The hyperfine ground state of a donor with 43 nuclei

A spin 1/2, S₁, has H = Σ A S₁·I (model values, MHz) with 1 × ⁷⁵As (I = 3/2, A = 30), 6 × ²⁹Si (I = 1/2, A = 20), 12 × ²⁹Si (I = 1/2, A = 8), 12 × ²⁹Si (I = 1/2, A = 6) and 12 × ²⁹Si (I = 1/2, A = 1). Bound the lowest energy E₀.

Bounds are rounded outwards (lower ones down, upper ones up), term by term in the sums for δ. Errors come from the printed bounds.

E₀ is at least the sum of the minima of H's parts, and for spins a ≤ b a dot product lies between −a(b+1) and ab. Nucleus by nucleus, E₀ ≥ −30×(1/2)×(3/2 + 1) − 6×20×(1/2)×(1/2 + 1) − 12×8×(1/2)×(1/2 + 1) − 12×6×(1/2)×(1/2 + 1) − 12×1×(1/2)×(1/2 + 1) = −262.5.

Call the groups' total spins S₂ to S₆. A star of bonds has no sign problem, so by Perron–Frobenius the ground state has each at its largest size, K = 3/2 for S₂, 6×1/2 = 3 for S₃, 12×1/2 = 6 for S₄, 12×1/2 = 6 for S₅ and 12×1/2 = 6 for S₆. Lieb–Mattis gives its total spin, S = |3/2 + 3 + 6 + 6 + 6 − 1/2| = 22. The collinear state gives E₀ ≤ −(1/2)×(30×3/2 + 20×3 + 8×6 + 6×6 + 1×6) = −97.5, and group by group E₀ ≥ −30×(1/2)×(3/2 + 1) − 20×(1/2)×(3 + 1) − 8×(1/2)×(6 + 1) − 6×(1/2)×(6 + 1) − 1×(1/2)×(6 + 1) = −130.

Slice the couplings into nested layers, each with one coupling to a sum of spins S(…):
  10 S₁·S₂ ≥ −10×(1/2)×(3/2 + 1) = −12.5
  12 S₁·S(2,3) ≥ −12×(1/2)×(9/2 + 1) = −33
  2 S₁·S(2,3,4) ≥ −2×(1/2)×(21/2 + 1) = −11.5
  5 S₁·S(2,3,4,5) ≥ −5×(1/2)×(33/2 + 1) = −43.75
  S₁·S(2…6) ≥ −1×(1/2)×(45/2 + 1) = −11.75
So E₀ ≥ −112.5.

For spin 1/2 and A > 0 the ground state has every group up and the central spin down, mixed with single flip-flops. Its energy is −ΣAK/2 − δ, where the secular equation reads δ = Σ A²K/(2ΣAK + 2δ − A). Here 2ΣAK = 390 and A²K = 30²×3/2 = 1350, 20²×3 = 1200, 8²×6 = 384, 6²×6 = 216, 1²×6 = 6. The right side falls with δ, so upper and lower bounds alternate, starting from half the largest A:
  δ ≤ 15 gives δ ≥ 1350/390 + 1200/400 + 384/412 + 216/414 + 6/419 ≥ 3.461 + 3 + 0.932 + 0.521 + 0.014 = 7.928
  δ ≥ 7.928 gives δ ≤ 1350/375.856 + 1200/385.856 + 384/397.856 + 216/399.856 + 6/404.856 ≤ 3.592 + 3.11 + 0.966 + 0.541 + 0.015 = 8.224
  δ ≤ 8.224 gives δ ≥ 1350/376.448 + 1200/386.448 + 384/398.448 + 216/400.448 + 6/405.448 ≥ 3.5861 + 3.1052 + 0.9637 + 0.5393 + 0.0147 = 8.209
  δ ≥ 8.209 gives δ ≤ 1350/376.418 + 1200/386.418 + 384/398.418 + 216/400.418 + 6/405.418 ≤ 3.5865 + 3.1055 + 0.9639 + 0.5395 + 0.0148 = 8.2102
So E₀ ≥ −(390/4 + 8.2102) = −105.7102, and E₀ ≤ −105.709.

From above, couple spins of sizes a and b to c (a ⊗ b → c), step by step. In a coupled state Sᵢ acts as gᵢS(X) (projection theorem), with g = 1 at first. Joining X to Y adds the energy G times the product S(X)·S(Y), where G = Σ A gᵢgⱼ over the bonds between them:
  Align S(2,3,4,5) to 33/2: g = 1/11 for spin 3/2, 2/11 for spin 3 and 4/11 for spin 6.
  S₁ with S(2,3,4,5), 1/2 ⊗ 33/2 → 16: product (272 − 0.75 − 288.75)/2 = −8.75, G = 30×(1/11) + 20×(2/11) + 8×(4/11) + 6×(4/11) = 126/11, energy −2205/22; g scales by (0.75 − 8.75)/272 = −1/34 and 35/34.
  S(1…5) with S₆, 16 ⊗ 6 → 22: product (506 − 272 − 42)/2 = 96, G = 1×(−1/34) = −1/34, energy −48/17.
So E₀ ≤ −2205/22 − 48/17 < −103.05, with S = 22.

Diagonalizing 6 states certifies −105.7099 ≤ E₀ ≤ −105.7098 MHz. Measured from the upper end, and relative to the 8.2098 that it gains below the collinear state, the errors are 1910% for nuclei, 296% for groups, 83% for layers, <0.01% for δ's lower bound on E₀ and 32% for the coupled state. At total Sᶻ = 22, ⟨Sᶻ⟩ ≈ −0.459 for S₁, 1.482 for S₂, 2.985 for S₃, 5.995 for S₄, 5.997 for S₅ and 6.000 for S₆.